Is there a gap in a weighted Motzkin chain?

Each site of an infinite chain has the states |0⟩, |u⟩, |d⟩, and H = Σhᵢ, where hᵢ acts on 2 consecutive sites as P₁ + P₂ + P₃, with orthogonal projectors on
P₁: |0u⟩ − |u0⟩
P₂: |d0⟩ − 3|0d⟩
P₃: 2|00⟩ − |ud⟩
Bound Δ, the infimum of the positive spectrum over all finite defects and domain walls between zero-energy states.

Lower bounds on the levels εₘ are rounded down.

The moves conserve the count N(u) − N(d). Up to period 3, the repeating patterns on which no term acts are u and d.

On 3 sites, h₁+h₂ splits the strings on which it acts into connected classes:
000 0ud u0d ud0: [[16,−4,0,−4], [−4,7,−5,0], [0,−5,14,−3], [−4,0,−3,3]]/10, characteristic polynomial 500x⁴ − 2000x³ + 2395x² − 790x + 16, eigenvalues 0.0216, 0.497, 1.50, 1.98
00u 0u0 u00 uud udu: [[13,−5,0,0,−4], [−5,10,−5,0,0], [0,−5,13,−4,0], [0,0,−4,2,0], [−4,0,0,0,2]]/10, characteristic polynomial x(10x² − 15x + 1)(10x² − 25x + 11), eigenvalues 0, (15 − √185)/20, (25 − √185)/20, (15 + √185)/20, (25 + √185)/20
00d 0d0 udd d00 dud: [[17,−3,−4,0,0], [−3,10,0,−3,0], [−4,0,2,0,0], [0,−3,0,9,−4], [0,0,0,−4,2]]/10, characteristic polynomial x(2500x⁴ − 10000x³ + 12775x² − 5550x + 419), eigenvalues 0, 0.0946, 0.735, 1.27, 1.91
0uu u0u uu0: [[1,−1,0], [−1,2,−1], [0,−1,1]]/2, eigenvalues 0, 1/2, 3/2
0du d0u du0: [[9,−3,0], [−3,6,−5], [0,−5,5]]/10, characteristic polynomial x(20x² − 40x + 19), eigenvalues 0, (10 − √5)/10, (10 + √5)/10
0dd d0d dd0: [[9,−3,0], [−3,10,−3], [0,−3,1]]/10, eigenvalues 0, 7/10, 13/10

Lower bounds. Let εₘ be the least nonzero level of m consecutive terms with open ends. Terms more than 1 apart commute, so their products are ≥ 0, and ‖h‖ ≤ 1. Squaring the block and adding its translates, as Knabe did, then gives Δ ≥ (mεₘ − 1)/(m − 1), which no length below makes positive. A semidefinite program also looks for a γ for which H² − γH splits into positive m-term pieces and positive distant products, so Δ ≥ γ.
m | largest matrix | εₘ ≥ | in the class of | unknowns in the program | γ | seconds
2 | 5 | 0.0216 | 000 | 3 | fails (≈ −0.86) | 0.02
3 | 12 | 0.0161 | 000u | 39 | fails (≈ −0.11) | 0.04
4 | 30 | 0.0126 | 000uu | 333 | fails (≈ −0.033) | 0.2
5 | 76 | 0.0101 | 000uuu | – | not run | 0.06
6 | 196 | 0.00834 | 000uuuu | – | not run | 0.2

Upper bounds. H maps a finite defect in such patterns only to other shapes and positions of it, and any positive level among these is at least Δ (z is the Bloch phase per step, tried at ±1). A search of hundreds of defects for low levels gave these examples:
- …ddd 0 ddd… only hops, in steps of 1. On it 10H = 10 − 3z − 3z⁻¹. At z = 1 this is 2/5.
- …uuu 0 uuu… only hops, in steps of 1. On it 2H = 2 − z − z⁻¹. Its rank is 0 at z = 1 but 1 at z = −1. So a band rises continuously from zero, as about 0.50 times the squared change in wave number.

Hence Δ = 0, and no block of any length could give a positive bound.